Temple and Schur bounds for Fe₄ as a sulfide-bridged cubane

Site 1 is Fe³⁺ (s = 5/2); sites 2, 3, 4 are Fe²⁺ (s = 2). H = Σ J Sᵢ·Sⱼ over 6 bonds (model values, cm⁻¹):
J = 300 on 1–2
J = 250 on 1–3
J = 220 on 1–4
J = 100 on 2–3, 2–4, 3–4
Bound E(S), the lowest energy of total spin S, and find the ground state's spin.

Bounds are rounded outwards (lower ones down, upper ones up), and the squared elements w and the terms of Schur's sum are rounded up. Errors and differences come from the printed numbers.

With S(…) summing spins, H is H₀ = 100 S₂·S₄ + 100 S(2,4)·S₃ + 250 S₁·S(2,3,4) plus V = 50 S₁·S₂ − 30 S₁·S₄. If S(2,4) and S(2,3,4) have spins a and b, H₀ has Kambe's levels ε = −75 b(b+1) + 125 S(S+1) − 1993.75. Piece by piece,
  50 S₁·S₂ ≥ −50×2×(5/2 + 1) = −350
  −30 S₁·S₄ ≥ −30×(5/2)×2 = −150
So V ≥ −350 − 150 = −500.

By Weyl, a sector's nth level is at least its nth ε − 500; ρ is this bound for n = 2. Its first Kambe state has ⟨H⟩ = η ≥ E, where each bond of V adds J × projection factors × the dot product of the groups it joins. V's squared elements w to other states follow from 6j symbols, and only nonzero ones are listed. Temple gives E ≥ η − Σw/(ρ − η) if η < ρ. The Schur complement gives E ≥ L if L < ρ and Σ w/(ε − 500 − L) ≤ η − L.

S = 7/2, 18 multiplets: (a, b) = (4, 6) at ε = −3175, (3, 5) at −2275, (4, 5) at −2275, (2, 4) at −1525, …
  η = −3175 + 50×(1/3)×(−35/2) − 30×(1/3)×(−35/2) = −9875/3, between −3291.667 and −3291.666, and ρ = −2775.
  To (3, 5) at −2275: w = (50 + 30)²×455/264 < 11031
  To (4, 5) at −2275: w = (50 − 30)²×455/792 < 229.8
  Temple: E ≥ −3291.667 − 11260.8/516.666 ≥ −3313.5.
  Schur: L = −3312.7 works, as 11031/537.7 + 229.8/537.7 ≤ 20.516 + 0.428 = 20.944 ≤ 21.033.

S = 5/2, 18 multiplets: (a, b) = (3, 5) at ε = −3150, (4, 5) at −3150, (2, 4) at −2400, (3, 4) at −2400, …
  η = −3150 + 50×(3/10)×(−15) − 30×(3/10)×(−15) = −3240. The lowest ε is degenerate, so Weyl's E ≥ −3650 stands.

S = 3/2, 15 multiplets: (a, b) = (2, 4) at ε = −3025, (3, 4) at −3025, (4, 4) at −3025, (1, 3) at −2425, …
  η = −3025 + 50×(1/4)×(−25/2) − 30×(1/4)×(−25/2) = −3087.5. The lowest ε is degenerate, so Weyl's E ≥ −3525 stands.

S = 1/2, 9 multiplets: (a, b) = (1, 3) at ε = −2800, (2, 3) at −2800, (3, 3) at −2800, (4, 3) at −2800, …
  η = −2800 + 50×(1/6)×(−10) − 30×(1/6)×(−10) = −8500/3, between −2833.34 and −2833.33. The lowest ε is degenerate, so Weyl's E ≥ −3300 stands.

Diagonalization certifies −3303.5075 ≤ E(7/2) ≤ −3303.5074. Errors from that upper end, relative to η − E ≈ −3291.666 + 3303.5074 = 11.8414, with Schur and Ritz keeping the lowest Kambe states exactly:
  Weyl: ≥ −3675 (3137%)
  Temple: ≥ −3313.5 (84%)
  1 state: ≥ −3312.7 (78%), ≤ −3291.666 (100%)
  3 states: ≥ −3303.600 (0.78%), ≤ −3303.25 (2.2%)
  6 states: ≥ −3303.5085 (<0.01%), ≤ −3303.5037 (0.031%)
Second-order perturbation theory, −3291.666 − 11031/900 − 229.8/900 ≈ −3304.18, is too low by 5.7% of η − E.

For other spins Weyl gives E(9/2) ≥ −2550 from (4, 6), E(11/2) ≥ −1175 from (4, 6), E(13/2) ≥ 450 from (4, 6), and no less for the rest. That leaves S = 3/2, 5/2 and 7/2 open. With every sector diagonalized, E(5/2) ≤ −3334.75 and any other spin has E ≥ −3303.5075, so 5/2 is lowest, by at least 31.2425 cm⁻¹.